Weighted clusters for a compass–Heisenberg-type model on a bond-depleted body-centred cubic lattice, K = (1, 1), J = 0.3

Spins 1/2 with Pauli matrices σ = (X, Y, Z) sit on an infinite body-centred cubic lattice with 1/5 of its bonds removed. Its 3D cell has five sites (A, B1 to B4), and B2(−1,0,0) is B2 shifted by (−1,0,0) cells. Each cell's 16 bonds form two symmetry classes:
class 1, K₁ = 1: x-bonds B1–B2, B1–B2(−1,0,0), B1–B4, B1–B4(−1,0,0), B2–B3, B2–B3(−1,0,0), B3–B4, B3–B4(1,0,0) (making one-dimensional strands)
class 2, K₂ = 1: y-bonds A–B1, A–B2(0,0,1), A–B3(0,−1,1), A–B4(0,−1,0); z-bonds A–B1(−1,0,0), A–B2(−1,0,1), A–B3(−1,−1,1), A–B4(−1,−1,0) (making one-dimensional strands)
H = Σ K σᵞᵢσᵞⱼ + J Σ σᵢ·σⱼ counts each bond once, with J = 0.3. Here γ is the bond's own axis. Bound the ground-state energy per site, e.

Bounds are rounded outwards (lower ones down, upper ones up). Unless stated otherwise, gaps and percentages come from the printed numbers.

Let k₁, k₂ be the means of ⟨σᵞσᵞ⟩ over each class and c₁, c₂ those of ⟨σ·σ⟩ over each class. Then e = 1.6 k₁ + 1.6 k₂ + 0.48 c₁ + 0.48 c₂. A symmetry that permutes the bonds' axes permutes X, Y and Z with them, by a rotation that includes time reversal if the permutation is odd. One bond is diagonal in Bell states, with levels −1.9, −0.7, 1.3, 1.3. Term by term, e ≥ −(16/5) × 1.9 = −6.0800.

Any state bounds e from above. These repeat a unit along the given cell vectors, perhaps with commuting or disjoint gates on top, so that interval arithmetic can evaluate them on the infinite lattice.
optimized unit | repeated by | e ≤
20 unentangled spins | (2,0,0) (1,−1,1) (1,−1,−1) | −2.56 + 10⁻⁶
20 spins with 64 commuting gates exp(−iθSᶻSᶻ), one a bond, in local axes | (2,0,0) (1,−1,1) (1,−1,−1) | −2.8302
one 11-site and one 9-site cluster | (2,0,0) (1,−1,1) (1,−1,−1) | −2.6506
one 11-site and one 9-site cluster joined by five 4-site gates | (2,0,0) (1,−1,−1) (0,1,−1) | −2.7421

For Anderson's cluster bound, spread one cell's total couplings, 8 for k₁, 8 for k₂, 2.4 for c₁ and 2.4 for c₂, over the matching terms in a cluster, to make an operator W. Averaged over its symmetry copies, ⟨W⟩ = 5e in the ground state, so e ≥ λ/5 for its lowest eigenvalue λ. The weights can be tuned, and other terms added with weights that cancel over equivalent places, since neither changes that average. These are six of 47 clusters tried with tuned weights, each the best trade-off of bound and simplicity in its size range, except V, picked as a weaker contrast:
I, B1 with four of its six neighbours: B1, A, A(1,0,0), B2, B2(−1,0,0)
II, a square with three of its 17 neighbours: A, B1, B2(−1,0,0), B1(−1,0,0), B4(−1,0,0), A(0,0,−1), A(−1,0,−1)
III, B1 with its six neighbours and two further sites: B1, A, A(1,0,0), B2(0,0,1), B2, B2(−1,0,0), A(0,0,−1), B4, B4(−1,0,0)
IV, B1 with its six neighbours and four further sites: B1, A, A(1,0,0), B2(0,0,1), B2, B2(−1,0,0), A(0,0,−1), B4, B4(−1,0,0), B1(1,0,0), B1(−1,0,0)
V, a class-1 square with seven of its 13 neighbours: B1, B2, B1(1,0,0), B4, A(1,0,0), B3, B3(−1,0,0), B2(1,0,0), B2(−1,0,0), A, A(2,0,0)
VI, A with its eight neighbours and four further sites: A, B1, B1(−1,0,0), B2(0,0,1), B4(0,−1,0), B2(−1,0,1), B3(0,−1,1), B4(−1,−1,0), B3(−1,−1,1), B1(0,0,1), B4(−1,0,0), B2(0,−1,1), B3(−1,−1,0)

The table has certified lower bounds on e, with the number of free weights in brackets. The gap is from a row's best bound to the best trial state's energy, relative to that energy's magnitude, 2.8302.
cluster | sites | bonds by class | equal weights | tuned weights | added pair terms | added four-site terms | gap | seconds
I | 5 | 2+2 | −3.3065 | none free | −3.3008 (1) | none free | 17% | <0.1
II | 7 | 4+4 | −3.4260 | −3.1972 (4) | −3.1884 (12) | none free | 13% | 0.5
III | 9 | 4+6 | −3.4492 | −3.1036 (6) | −3.0319 (22) | not run | 7.1% | 1
IV | 11 | 8+8 | −3.3325 | −3.0638 (12) | −2.9837 (43) | not run | 5.4% | 14
V | 11 | 12+4 | −3.4891 | −3.1917 (12) | −2.9965 (49) | not run | 5.9% | 12
VI | 13 | 8+8 | −3.3173 | none free | −3.2724 (3) | not run | 16% | 13
On IV, tuned weights close 53% of the gap from −3.3325 and added pair terms 16%. The 11 sites of IV beat the 13 of VI by 0.2887.

Number the sites of IV from 1 to 11. Each row's terms share its weight evenly.
for | terms | equal weight | mean in a ground state of that W | tuned weight
k₁ | 1–5, 1–6 | 2 | −0.756 | 6.57
k₁ | 1–8, 1–9 | 2 | −0.851 | 1.7
k₁ | 5–10, 6–11 | 2 | −0.766 | 1.37
k₁ | 8–10, 9–11 | 2 | −0.876 | −1.64
k₂ | 1–2, 1–3 | 2 | −0.284 | 4.65
k₂ | 2–4, 3–4 | 2 | −0.634 | 0.32
k₂ | 2–11, 3–10 | 2 | −0.393 | 0.37
k₂ | 5–7, 6–7 | 2 | −0.481 | 2.66
c₁ | 1–5, 1–6 | 0.6 | −1.053 | 1.06
c₁ | 1–8, 1–9 | 0.6 | −1.157 | 1.09
c₁ | 5–10, 6–11 | 0.6 | −1.182 | 0.04
c₁ | 8–10, 9–11 | 0.6 | −1.419 | 0.21
c₂ | 1–2, 1–3 | 0.6 | −1.125 | 1.95
c₂ | 2–4, 3–4 | 0.6 | −1.903 | 0.22
c₂ | 2–11, 3–10 | 0.6 | −1.347 | 0.22
c₂ | 5–7, 6–7 | 0.6 | −1.783 | 0.01
Equal weights let k₂ be −0.634 on 2–4 but −0.284 on the equivalent 1–2. Tuning gives these two terms the weights 0.16 and 2.3, and both means become −0.362 in a mixture of the tuned W's lowest states. With these rounded weights, interval Cholesky factorization proves W ≥ −15.3243, so e ≥ −3.0649. The table's −3.0638 comes from a separate certificate, with the weights tuned to seven decimals.

That optimum still tells apart operators that the lattice makes equivalent. Added terms equalize the sets (a), (b) and (c) in turn, each the best of up to four tried, using six of the 31 further free weights.
set | added terms | mean just before its turn | weight
(a) | X₁X₁₀, X₁X₁₁ | 0.694 | −3.1
(a) | X₅X₆ | 0.827 | 1.5
(a) | X₈X₉ | 0.865 | 1.6
(b) | Y₅Y₁₁, Z₆Z₁₀ | −0.130 | 0.1
(b) | Y₉Y₁₀, Z₈Z₁₁ | −0.206 | −0.1
(c) | X₁X₂, X₁X₃ | −0.788 | −0.6
(c) | X₂X₄, X₃X₄ | −0.765 | 2.1
(c) | X₂X₁₁, X₃X₁₀ | −0.799 | −1.4
(c) | X₅X₇, X₆X₇ | −0.800 | −0.1
The 16 earlier weights are now 5.1, 4, −0.5, −0.6, 3.8, 2.3, 1.6, 0.3, 1.1, 1.2, 0.1, 0, 3, −0.9, 0.2, 0.1. With this rounding, W ≥ −14.9906, so e ≥ −2.9982, a gain of 0.0667. With unrounded weights, the three steps bring 89.5%, 1.3% and 9.2% of the gain. The table's −2.9837 comes from a separate certificate, with all 43 free weights tuned to seven decimals.

The best lower bound is the table's entry for IV with added pair terms, whose certificate isn't printed. So −2.9837 ≤ e ≤ −2.8302, which is 0.2702 to 0.4237 below the unentangled state's −2.56. Diagonalizing 10 sites with periods (2,0,0) (1,0,1) (0,1,0) gives an uncertified −2.4224, which the upper bound rules out for the infinite lattice.
uncertified mean | optimum of cluster IV | best trial state | difference × coefficient in e
k₁ | −0.7762 | −0.9242 | −0.2368
k₂ | −0.3314 | −0.1688 | 0.2602
c₁ | −1.0702 | −1.0477 | 0.0108
c₂ | −1.4534 | −1.2054 | 0.1190
The last column adds up to 0.1532, which differs from cluster IV's gap of 0.1535 owing to rounding.

Retuning cluster IV, without added terms, at other values of J gives these bounds, beside its uncertified means:
J | e ≥ | k₁ | k₂ | c₁ | c₂
−0.3 | −1.9395 | −0.80 | −0.33 | −0.51 | 0.78
−0.1 | −1.8804 | −0.83 | −0.34 | −0.69 | 0.79
0.1 | −2.2586 | −0.82 | −0.35 | −0.99 | −1.47
0.5 | −3.8895 | −0.76 | −0.37 | −1.13 | −1.47
0.7 | −4.7263 | −0.73 | −0.38 | −1.15 | −1.48
1.1 | −6.4189 | −0.69 | −0.40 | −1.18 | −1.48
Used as a trial state at another J, the original ground state has energy e + (1.6 c₁ + 1.6 c₂)(J − 0.3), which can't be below that row's bound. Since e ≤ −2.8302, J = 1.1 gives 1.6 c₁ + 1.6 c₂ ≥ (−6.4189 + 2.8302)/0.8 ≥ −4.486 and J = 0.1 gives 1.6 c₁ + 1.6 c₂ ≤ (−2.2586 + 2.8302)/(−0.2) ≤ −2.858.